An electron and a repulsive charge in a spherical cavity with a Robin wall: Temple and Lehmann bounds

In effective atomic units, H = −½∇² + 1/r acts in the 3D continuum region r < 6, with ∂ψ/∂r = −½ψ at r = 6. Enclose E, the lowest level with ℓ = 1. Levels are counted within that sector.

Bounds, including intermediate ones, are rounded outwards (lower ones down, upper ones up). Gaps and percentages come from the printed numbers.

If E < ρ ≤ E₂, the second level, then (H − E)(H − ρ) ≥ 0. That gives Temple's E ≥ ⟨H⟩ − variance/(ρ − ⟨H⟩) whenever ⟨H⟩ < ρ. Since 1/r ≥ 1/6, and the second level without it is at least 0.5749, E₂ ≥ 0.7415. Rounding down, take ρ = 0.74.

Put r = 6x and write the radial function as r f(x). On 0 < x < 1,
  Hf = [−x f″ − 4f′ + 12f]/(72x).
The measure is x⁴ dx, and f needs f′(1) = −4f(1). The first three basis functions are
  f₁ = 5 − 4x,  Hf₁ = (19/18)/x − 2/3
  f₂ = 6x − 5x²,  Hf₂ = −(1/3)/x + 61/36 − (5/6)x
  f₃ = 7x² − 6x³,  Hf₃ = −35/36 + (8/3)x − x²
i, j | ⟨fᵢ, fⱼ⟩ | ⟨fᵢ, Hfⱼ⟩ | ⟨Hfᵢ, Hfⱼ⟩
1, 1 | 13/21 | 91/360 | 527/4860
1, 2 | 1/2 | 743/3780 | 329/4320
2, 2 | 53/126 | 283/1680 | 3107/45360
1, 3 | 5/12 | 121/756 | 5357/90720
2, 3 | 13/36 | 37/252 | 176/2835
3, 3 | 157/495 | 97/720 | 571/9072

Alone, f₁ has ⟨H⟩ = 49/120 ≈ 0.4083 and variance 0.008430. Subtracting 0.008430/0.3317 ≈ 0.0254 gives E ≥ 0.3829.
The 2×2 secular equation 47520ε² − 64224ε + 18037 = 0 has roots 0.39813 and 0.95340 (rounded up), so E ≤ 0.39813. Lehmann's vector, which maximizes the Temple bound, is near
  f = f₁ + 3f₂ = 5 + 14x − 15x²,
  Hf = (1/18)/x + 53/12 − (5/2)x,
with ⟨H⟩ = 4953/12440 ≈ 0.398151 and variance 0.001082. Subtracting 0.001082/0.3418 ≈ 0.003166 gives E ≥ 0.39498.
The 3×3 secular equation 221760ε³ − 691992ε² + 609376ε − 146817 = 0 has roots 0.39751, 0.92778 and 1.7952 (rounded up), so E ≤ 0.39751. Lehmann's vector is near
  f = f₁ + 8f₂ − 3f₃ = 5 + 44x − 61x² + 18x³,
  Hf = −(29/18)/x + 569/36 − (44/3)x + 3x²,
with ⟨H⟩ ≈ 0.3977862 and variance 3.2555e-4. Subtracting 3.2555e-4/0.34221 ≈ 0.0009513 gives E ≥ 0.396834.

More polynomials close the gap, which is given relative to Δ = E₂ − E ≈ 0.515:
functions | Ritz upper | Temple with Ritz's vector | Lehmann lower | gap/Δ | seconds
1 | 0.409 | 0.382 | 0.382 | 0.052 | 0.002
2 | 0.3982 | 0.3949 | 0.3949 | 0.0064 | 0.002
3 | 0.39751 | 0.39665 | 0.39688 | 0.0012 | 0.003
4 | 0.3974075 | 0.3973999 | 0.3974013 | 1.2e-5 | 0.003
6 | 0.3974069770 | 0.3974069728 | 0.3974069739 | 6.0e-9 | 0.006

The lower bound that each floor gives, with three functions (the last is min Hψ/ψ for a polynomial with one node):
floor | ρ | Lehmann
potential's minimum | 0.7415 | 0.396888
local energy | 0.912 | 0.397338
At ρ = 0.74, raising the lower bound from 0.39688 to 0.3974069739 closes 84% of the 3-function gap.

Local-energy bounds on the same level as the outer wall moves:
outer wall's r | lower | upper
4.2 | 0.61726 | 0.61727
5.4 | 0.45211 | 0.45212
6 | 0.39740 | 0.39741
7.8 | 0.28913 | 0.28914